Five particles on a line with contact forces, of masses 1, 1, 1, 1 and 1

In the 1D continuum (ħ = 1), five particles with masses 1, 1, 1, 1 and 1 have
H = p₁²/2 + p₂²/2 + p₃²/2 + p₄²/2 + p₅²/2 − δ(x₁₂) − δ(x₁₃) − 3δ(x₁₄) − 3δ(x₁₅) − δ(x₂₃) − 3δ(x₂₄) − 3δ(x₂₅) − 3δ(x₃₄) − 3δ(x₃₅) − 4δ(x₄₅).
E is the bottom of the spectrum at zero total momentum, with no exchange symmetry imposed. Here xᵢⱼ = xᵢ − xⱼ.

Final and intermediate bounds are rounded outwards (lower ones down, upper ones up). Percentage gaps come from the printed bounds.

1. Pairs. If the momentum k is conjugate to a separation x, the lowest level of ak² − gδ(x) is −g²/(4a). A sum of such terms is at least the sum of their minima, and repulsions can be dropped. If each particle splits its kinetic energy equally among its pairs, they get a = 1/4, 1/4, 1/4, 1/4, 1/4, 1/4, 1/4, 1/4, 1/4, 1/4, and E ≥ −(3/(1/4) + 6·9/(1/4) + 16/(1/4))/4 = −73.

2. Local energy. The kinks of ψ = exp(−(1/2)(|x₁₂| + |x₁₃| + 3|x₁₄| + 3|x₁₅| + |x₂₃| + 3|x₂₄| + 3|x₂₅| + 3|x₃₄| + 3|x₃₅| + 4|x₄₅|)) cancel every δ. With the particles in a given order, ψ decays along each gap at a rate that sums the coefficients across it. Let Q = Σ (change of rate at a particle)²/(its mass). With rates in units of 1/2, Hψ/ψ = −(1/8)Q. Up to symmetry, with relative multiplicities marked ×, the orders are
12345 (×2): rates 8, 14, 18, 13; Q = 8² + 6² + 4² + 5² + 13² = 310
12435 (×2): rates 8, 14, 15, 13; Q = 8² + 6² + 1² + 2² + 13² = 274
12453 (×2): rates 8, 14, 15, 8; Q = 8² + 6² + 1² + 7² + 8² = 214
14235 (×2): rates 8, 15, 15, 13; Q = 8² + 7² + 2² + 13² = 286
14253: rates 8, 15, 15, 8; Q = 8² + 7² + 7² + 8² = 226
41235: rates 13, 15, 15, 13; Q = 13² + 2² + 2² + 13² = 346
By Barta's inequality the worst order, 41235, gives E ≥ −(1/8)·346 = −43.25.

3. The same ψ as a trial state. An order's weight is its relative multiplicity (1 unless marked) over the product of its rates:
Σ weights = 2/26208 + 2/21840 + 2/13440 + 2/23400 + 1/14400 + 1/38025 ≤ 0.00049792,
Σ weights·Q = 620/26208 + 548/21840 + 428/13440 + 572/23400 + 226/14400 + 346/38025 ≥ 0.12983,
so E ≤ −(1/8)·0.12983/0.00049792 ≤ −32.59.

Result: −43.25 ≤ E ≤ −32.59. Relative to the trial state's total binding, 32.59, the gaps are 124% (equal shares) and 32.7% (local energy). Orders equivalent to 41235 hold 5.3% of ψ², and those equivalent to 12453, with the largest weight, hold 29.9%.

The same argument bounds each pair of fragments. Their largest Q add up to one of these values, each shown for one split:
2345 and 1: 10² + 1² + 1² + 10² = 202
1235 and 4: 5² + 3² + 1² + 9² = 116
345 and 12: 7² + 7² + 1² + 1² = 100
235 and 14: 4² + 2² + 6² + 3² + 3² = 74
123 and 45: 2² + 2² + 4² + 4² = 40
So the break-up threshold is at least −(1/8)·202 = −25.25, and the cluster is bound by at least 7.34.

Second case. Five particles with masses 1, 1, 1, 1 and 1 have
H = p₁²/2 + p₂²/2 + p₃²/2 + p₄²/2 + p₅²/2 + δ(x₁₂) + δ(x₁₃) − 2δ(x₁₄) − 2δ(x₁₅) + δ(x₂₃) − 2δ(x₂₄) − 2δ(x₂₅) − 2δ(x₃₄) − 2δ(x₃₅) + δ(x₄₅).

1. Pairs. If each particle splits its kinetic energy equally among its attractive pairs, they get a = 5/12, 5/12, 5/12, 5/12, 5/12, 5/12, and E ≥ −(6·4/(5/12))/4 = −14.4.

2. Local energy. The kinks of ψ = exp(−(1/2)(−|x₁₂| − |x₁₃| + 2|x₁₄| + 2|x₁₅| − |x₂₃| + 2|x₂₄| + 2|x₂₅| + 2|x₃₄| + 2|x₃₅| − |x₄₅|)) cancel every δ. With rates in units of 1/2, Hψ/ψ = −(1/8)Q. Up to symmetry, with relative multiplicities marked ×, the orders are
12345 (×2): rates 2, 6, 12, 5; Q = 2² + 4² + 6² + 7² + 5² = 130
12435 (×2): rates 2, 6, 3, 5; Q = 2² + 4² + 3² + 2² + 5² = 58
12453 (×2): rates 2, 6, 3, 2; Q = 2² + 4² + 3² + 1² + 2² = 34
14235 (×2): rates 2, 3, 3, 5; Q = 2² + 1² + 2² + 5² = 34
14253: rates 2, 3, 3, 2; Q = 2² + 1² + 1² + 2² = 10
41235: rates 5, 3, 3, 5; Q = 5² + 2² + 2² + 5² = 58
By Barta's inequality the worst order, 12345, gives E ≥ −(1/8)·130 = −16.25.

3. The same ψ as a trial state.
Σ weights = 2/720 + 2/180 + 2/72 + 2/90 + 1/36 + 1/225 = 173/1800 ≤ 0.096112,
Σ weights·Q = 260/720 + 116/180 + 68/72 + 68/90 + 10/36 + 58/225 = 2917/900 ≥ 3.2411,
so E ≤ −(1/8)·3.2411/0.096112 ≤ −4.215.

Result: −14.4 ≤ E ≤ −4.215. Relative to the trial state's total binding, 4.215, the gaps are 242% (equal shares) and 286% (local energy). Orders equivalent to 12345 hold 2.9% of ψ², and those equivalent to 12453, with the joint largest weight, hold 28.9%.

The same argument bounds each pair of fragments. Their largest Q (0 for one without attraction) add up to one of these values, each shown for one split:
2345 and 1: 3² + 5² + 5² + 3² = 68
1235 and 4: 2² + 4² + 6² = 56
345 and 12: 4² + 3² + 1² = 26
235 and 14: 1² + 3² + 4² + 2² + 2² = 34
123 and 45: 0
So the break-up threshold is at least −(1/8)·68 = −8.5, which is too low for −4.215 to prove binding.

Third case. Five particles with masses 1, 1, 1, 1 and 1 have
H = p₁²/2 + p₂²/2 + p₃²/2 + p₄²/2 + p₅²/2 − 6δ(x₁₂) − 6δ(x₁₃) − δ(x₁₄) − δ(x₁₅) − 6δ(x₂₃) − δ(x₂₄) − δ(x₂₅) − δ(x₃₄) − δ(x₃₅) − δ(x₄₅).

1. Pairs. If each particle splits its kinetic energy equally among its pairs, they get a = 1/4, 1/4, 1/4, 1/4, 1/4, 1/4, 1/4, 1/4, 1/4, 1/4, and E ≥ −(3·36/(1/4) + 7/(1/4))/4 = −115.

2. Local energy. The kinks of ψ = exp(−(1/2)(6|x₁₂| + 6|x₁₃| + |x₁₄| + |x₁₅| + 6|x₂₃| + |x₂₄| + |x₂₅| + |x₃₄| + |x₃₅| + |x₄₅|)) cancel every δ. With rates in units of 1/2, Hψ/ψ = −(1/8)Q. Up to symmetry, with relative multiplicities marked ×, the orders are
12345 (×2): rates 14, 16, 6, 4; Q = 14² + 2² + 10² + 2² + 4² = 320
12435 (×2): rates 14, 16, 16, 4; Q = 14² + 2² + 12² + 4² = 360
12453 (×2): rates 14, 16, 16, 14; Q = 14² + 2² + 2² + 14² = 400
14235 (×2): rates 14, 16, 16, 4; Q = 14² + 2² + 12² + 4² = 360
14253: rates 14, 16, 16, 14; Q = 14² + 2² + 2² + 14² = 400
41235: rates 4, 16, 16, 4; Q = 4² + 12² + 12² + 4² = 320
By Barta's inequality a worst order, 12453, gives E ≥ −(1/8)·400 = −50.

3. The same ψ as a trial state.
Σ weights = 2/5376 + 2/14336 + 2/50176 + 2/14336 + 1/50176 + 1/4096 ≤ 0.00095498,
Σ weights·Q = 640/5376 + 720/14336 + 800/50176 + 720/14336 + 400/50176 + 320/4096 = 3025/9408 ≥ 0.32153,
so E ≤ −(1/8)·0.32153/0.00095498 ≤ −42.08.

Result: −50 ≤ E ≤ −42.08. Relative to the trial state's total binding, 42.08, the gaps are 173% (equal shares) and 18.8% (local energy). Orders equivalent to 12453 hold 4.2% of ψ², and those equivalent to 12345, with the largest weight, hold 39.0%.

The same argument bounds each pair of fragments. Their largest Q add up to one of these values, each shown for one split:
2345 and 1: 8² + 1² + 1² + 8² = 130
1235 and 4: 13² + 1² + 1² + 13² = 340
345 and 12: 2² + 2² + 6² + 6² = 80
235 and 14: 7² + 7² + 1² + 1² = 100
123 and 45: 12² + 12² + 1² + 1² = 290
So the break-up threshold is at least −(1/8)·340 = −42.5, which is too low for −42.08 to prove binding.